Thermal magnetization of the spin-½ transverse-field Ising antiferromagnet on the diamond chain with cross bonds at T = 6

The infinite diamond chain with cross bonds has sites A, B and C in each cell (x). The bonds are A–B, A–B(−1), A–C, A–C(−1), B–C and their translates, where a bare letter means cell 0. Each site has Pauli matrices X, Y, Z, and H is the sum of XᵢXⱼ over bonds and −3 Zᵢ over sites. Bound ⟨Z₁⟩, where spin 1 is on A, in any equilibrium state at temperature T = 6 that has all of H's symmetries.

Bounds are rounded outwards (lower ones down, upper ones up), unless marked "about". Gaps come from the printed numbers.

In equilibrium no local operator a can lower the free energy, which gives the energy–entropy balance ⟨a†[H,a]⟩/T ≥ ⟨a†a⟩ ln(⟨a†a⟩/⟨aa†⟩). The right side is convex, and so at least its tangent (1 + t)⟨a†a⟩ − c⟨aa†⟩ whenever c ≥ eᵗ.

Number the nearby sites 2 = B, 3 = B(−1), 4 = C, 5 = C(−1), 6 = A(1). Then [H, X₁] = −6iY₁ and [H, Z₁] = −2iY₁X₂ − 2iY₁X₃ − 2iY₁X₄ − 2iY₁X₅, and so on. Symmetry, with complex conjugation, reduces the averages needed below to m₁ = ⟨Z₁⟩, m₂ = ⟨X₁X₂⟩, m₃ = ⟨Z₂⟩, m₄ = ⟨X₂X₄⟩ and m₅ = ⟨X₁X₆⟩. Each inequality is scaled to whole numbers.

For a lower bound:
a = X₁ + iY₁ has ⟨a†a⟩ = 2 − 2m₁, ⟨aa†⟩ = 2 + 2m₁ and ⟨a†[H,a]⟩ = −12 + 12m₁ − 8m₂, and with t = −1/2, c = 5/8 gives −21 + 51m₁ − 16m₂ ≥ 0.
a = Z₂ − iX₁Y₂ has ⟨a†a⟩ = 2 − 2m₂, ⟨aa†⟩ = 2 + 2m₂ and ⟨a†[H,a]⟩ = 4 + 6m₁ − 4m₂ + 6m₃ − 4m₄ + 4m₅, and with t = 1, c = 11/4 gives 13 + 6m₁ + 53m₂ + 6m₃ − 4m₄ + 4m₅ ≥ 0.
The positive operator (1 + X₂X₄)(1 + X₁X₄) gives 1 + 2m₂ + m₄ ≥ 0.
Added with weights 4, 1, 4, these make −67 + 210m₁ − 3m₂ + 6m₃ + 4m₅ ≥ 0. As no m exceeds 1 in size, m₁ ≥ 9/35, about 0.257.

For an upper bound:
a = X₁ − iY₁ has ⟨a†a⟩ = 2 + 2m₁, ⟨aa†⟩ = 2 − 2m₁ and ⟨a†[H,a]⟩ = 12 + 12m₁ − 8m₂, and with t = 3/2, c = 9/2 gives 9 − 18m₁ − 2m₂ ≥ 0.
As no m exceeds 1 in size, m₁ ≤ 11/18, about 0.611.

Imposing this for every a on k connected sites, at 12 equally spaced t up to ±1.375, with stationarity and positive density matrices on k + 1 sites, is a semidefinite program. Gaps are relative to a 14-site cluster's uncertified 0.45.
k | shapes of k sites | unknown averages | m₁ ≥ | m₁ ≤ | gap | time
1 | 2 | 8 | 0.237 | 0.576 | 75% | 0.4 s
2 | 2 | 37 | 0.373 | 0.489 | 26% | 0.2 s
3 | 4 | 143 | 0.413 | 0.478 | 14% | 4 s

At k = 3, the range is [−1.000, 1.000] without the balance inequalities, [0.412, 0.920] with only the negative t, [0.299, 0.478] with only the positive t, and [0.402, 0.478] with four t up to ±1.125. Leaving out stationarity gives [0.397, 0.480]. At other temperatures, with the t spaced to suit, it is [0.121, 0.127] at T = 24, [0.232, 0.252] at T = 12, [0.629, 0.771] at T = 3 and [0.789, 0.945] at T = 3/2.